An electron in a nanocrystal of cubic symmetry with 30 facets

In nm, the crystal is cut out by x ≤ 3 and 2x + y + z ≤ 7, with their images under every permutation and sign change of x, y and z. Bound the lowest eigenvalue λ of the continuum −∇² with hard walls, and the confinement energy 38.1λ/m meV for an effective mass of m = 0.2 electron masses.

Bounds are rounded outwards (lower ones down, upper ones up). Gaps, percentages and energies in meV come from the printed bounds.

facet | copies | corners | area | distance from (0, 0, 0) | copies×area/distance
x = 3 | 6 | (3, 0, −1), (3, 1, 0), (3, 0, 1), (3, −1, 0) | 2 | 3 | 4
2x + y + z = 7 | 24 | (3, 0, 1), (3, 1, 0), (7/3, 7/3, 0), (7/4, 7/4, 7/4), (7/3, 0, 7/3) | 43√6/24 | 7√6/6 | 258/7

The volume is 12 + 301/3 = 337/3, and a ball of that volume has a lower level (Faber–Krahn), so λ ≥ 1.101. A trial state that is constant on scaled copies of the surface gives λ ≤ π²Σ(area/distance)/(3×volume) ≈ π²×40.857/(3×112.33), at most 1.197.

The section at height z or −z has the area S = 92/3 − 16z/3 − 4z²/3 for 0 ≤ z ≤ 1, 98/3 − 28z/3 + 2z²/3 for 1 ≤ z ≤ 7/4, 28z − 10z² for 7/4 ≤ z ≤ 7/3 and 98 − 56z + 8z² for 7/3 ≤ z ≤ 3. By Faber–Krahn in the plane it costs at least V = (2.4048255…)²π/S, so the lowest level of −f″ + Vf is a lower bound. With each slab's least V, integrate −f″ + Vf = 1.01f downwards from f(3) = 0:

down to z | largest S | V ≥ | −f′/f
2.8 | 3.920 | 4.63 | 5.24
2.6 | 6.480 | 2.80 | 2.76
2.4 | 9.680 | 1.87 | 1.90
2.2 | 13.20 | 1.37 | 1.43
2 | 16.00 | 1.13 | 1.13
1.8 | 18.00 | 1.00 | 0.920
1.6 | 19.44 | 0.934 | 0.764
1.4 | 20.907 | 0.869 | 0.638
1.2 | 22.43 | 0.810 | 0.530
1 | 24.00 | 0.757 | 0.433
0.8 | 25.55 | 0.711 | 0.343
0.6 | 26.99 | 0.673 | 0.258
0.4 | 28.32 | 0.641 | 0.175
0.2 | 29.55 | 0.614 | 0.092
0 | 30.67 | 0.592 | 0.0077

With no node and f still growing at the middle, λ ≥ 1.01. Among states even under x → −x, y → −y and z → −z, Liu's Crouzeix–Raviart bound (9150 faces) puts the first two levels above 1.06 and 3.19. Given the second, Lehmann–Goerisch turns each Ritz upper bound into a lower one, here with polynomials on 72 tetrahedra:

degree | functions | lower | upper | gap/upper | time
2 | 115 | 1.111 | 1.129 | 1.6% | 30 ms
3 | 366 | 1.1172 | 1.1186 | 0.13% | 50 ms
4 | 842 | 1.11764 | 1.11801 | 0.033% | 0.1 s
6 | 2757 | 1.117790 | 1.117850 | 0.0054% | 0.7 s

With 1.117790 ≤ λ ≤ 1.117850, the energy is 212.938 to 212.951 meV, of which Faber–Krahn proves 98% and the slices 90%. The lowest level that is odd under x → −x lies in [2.2841, 2.2852], by the same method, so it is 222.17 to 222.40 meV higher.